Ground-state bootstrap of coupled anharmonic modes

On the whole of ℝ², with ħ = 1, H = ½(p_x² + p_y²) + V and
  V = 0.1x⁴ − y² + 0.5y⁴ − 0.5x²y.
Bound the ground energy E₀ on both sides.

Bounds, including derived ones, are rounded outwards (lower ones down, upper ones up). Widths, growth factors and percentages come from the printed numbers, and keep two significant digits.

The ground state is invariant under x → −x. The partial derivatives of V are
  V_x = 0.4x³ − xy
  V_y = 2y³ − 0.5x² − 2y
Stationarity, ⟨[H, O]⟩ = 0, gives
  O = xp_x: ⟨p_x²⟩ = 0.4⟨x⁴⟩ − ⟨x²y⟩
  O = yp_y: ⟨p_y²⟩ = 2⟨y⁴⟩ − 0.5⟨x²y⟩ − 2⟨y²⟩
  O = p_y: 2⟨y³⟩ − 0.5⟨x²⟩ − 2⟨y⟩ = 0
So E₀ = ⟨ε⟩, with ε = 0.3x⁴ + 1.5y⁴ − 1.25x²y − 2y².

Every state has ⟨O†O⟩ ≥ 0, and the ground state also has ⟨O†[H, O]⟩ ≥ 0, as O cannot lower its energy. For O = ∂_x + W, with a polynomial W, these are ⟨P⟩ ≥ 0 and ⟨N⟩ ≥ 0, where
  P = xV_x + W² − W_x, N = ½V_xx − 2WV_x + 0.5|∇W|², and likewise in the other variables.

From below:
  O = ∂_x + 0.6x − 0.3xy: P₁ = 0.4x⁴ + 0.09x²y² − 1.36x²y + 0.36x² + 0.3y − 0.6
  O = ∂_y − 0.2 + 0.6y − 0.4x² + 0.5y²: P₂ = 0.16x⁴ − 0.4x²y² + 2.25y⁴ − 0.98x²y + 0.6y³ + 0.16x² − 1.84y² − 1.24y − 0.56
  ε − 0.5P₁ − 0.5P₂ = 0.02x⁴ + 0.155x²y² + 0.375y⁴ − 0.08x²y − 0.3y³ − 0.26x² − 1.08y² + 0.47y + 0.58
This equals −0.4 + vᵀGv, where the positive pivots of G's Gaussian elimination show that it is a sum of squares:
  v = (y², x², y, 1), G = [0.375, 0.0775, −0.15, −0.59; 0.0775, 0.02, −0.04, −0.13; −0.15, −0.04, 0.1, 0.235; −0.59, −0.13, 0.235, 0.98], pivots ≈ 0.38, 0.0040, 0.020, 0.017
Hence E₀ ≥ −0.4.

From above:
  O = ∂_x + 1.3x: N₃ = −1.04x⁴ + 2.6x²y + 0.6x² − 0.5y + 0.845
  O = ∂_y + 2.2y: N₄ = −8.8y⁴ + 2.2x²y + 11.8y² + 1.42
  −ε − 0.374N₃ − 0.175N₄ − 0.024V_y = 0.08896x⁴ + 0.04y⁴ − 0.1074x²y − 0.048y³ − 0.2124x² − 0.065y² + 0.235y − 0.56453
This equals −0.83 + vᵀGv:
  v = (y², x², y, 1), G = [0.04, 0, −0.024, −0.064; 0, 0.08896, −0.0537, −0.1062; −0.024, −0.0537, 0.063, 0.1175; −0.064, −0.1062, 0.1175, 0.26547], pivots ≈ 0.040, 0.089, 0.016, 0.022
Hence E₀ ≤ 0.83.

Give weight 1 to x and y and weight 2 to each momentum. Both conditions, for all O up to a total weight, and stationarity, for products of two such O, form a semidefinite program in the moments. Its least and greatest ⟨H⟩ bound E₀, and its duals are checked exactly. The width between the bounds is relative to the zero-point energy, E₀ − min V ≈ 1.55.

constraints | free moments | lower | upper | width | seconds
⟨V⟩ with position moments only | 8 | −1.3204 | none | — | 0.02
weight 2, without ⟨O†[H, O]⟩ ≥ 0 | 7 | −0.33 | none | — | 0.02
weight 2 (8 operators) | 10 | −0.33 | 0.76 | 0.70 | 0.04
weight 3 (16 operators) | 20 | 0.185 | 0.46 | 0.18 | 0.08
weight 4 (30 operators) | 30 | 0.22548 | 0.2821 | 0.037 | 0.2
weight 5 (50 operators) | 48 | 0.2261944 | 0.22674 | 3.5×10⁻⁴ | 0.7
weight 6 (80 operators) | 65 | 0.22620142 | 0.2262048 | 2.2×10⁻⁶ | 3
weight 7 (120 operators) | 93 | 0.22620154 | 0.22620158 | 2.6×10⁻⁸ | 10

Trial states give E₀ ≤ 0.283 (Hartree product) and E₀ ≤ 0.22620156 (44 oscillator states a variable). The bootstrap's upper bound passes the first at weight 4.

With constraints left out at weight 5, each bound's distance from the opposite end of the best interval, [0.22620154, 0.22620156], grows by the factor in brackets:

restriction | lower | upper
momenta appear in no product | 0.201 (×3500) | 0.61 (×710)
no product of two momenta | 0.22578 (×59) | 0.292 (×120)
⟨O†[H, O]⟩ ≥ 0 only to weight 4, stationarity kept | 0.22548 (×100) | 0.283 (×110)
⟨O†O⟩ only to weight 4 | 0.22608 (×17) | 0.2359 (×18)
no O of weight 5 acts on y | 0.22570 (×70) | 0.256 (×55)

The same constraints bound other means. The further columns are uncertified.

mean of | certified at weight 5 | a loose optimum at weight 2, without ⟨O†[H, O]⟩ ≥ 0 | Hartree product state
y | [0.56737, 0.56827] | 0.22 | 0.58
x² | [1.1132, 1.1144] | 1.582 | 0.94
y² | [0.82419, 0.82477] | 1.32 | 0.78
x²y² | [1.1629, 1.1647] | 2.17 | 0.73
x⁴ | [3.0003, 3.0046] | 4.080 | 2.12
p_x² | [0.31133, 0.31170] | 0.26 | 0.30

The loose optimum has ⟨x⁴⟩/⟨x²⟩² = 1.63, while the true ratio is in [2.415, 2.425]. The covariance of x² and y² is in [0.2437, 0.2473], so they are correlated. A Gaussian with variances 0.77 and 0.37, centred at (0, 0.51), gives E₀ ≤ 0.380, above the best upper bound by 9.9% of the zero-point energy.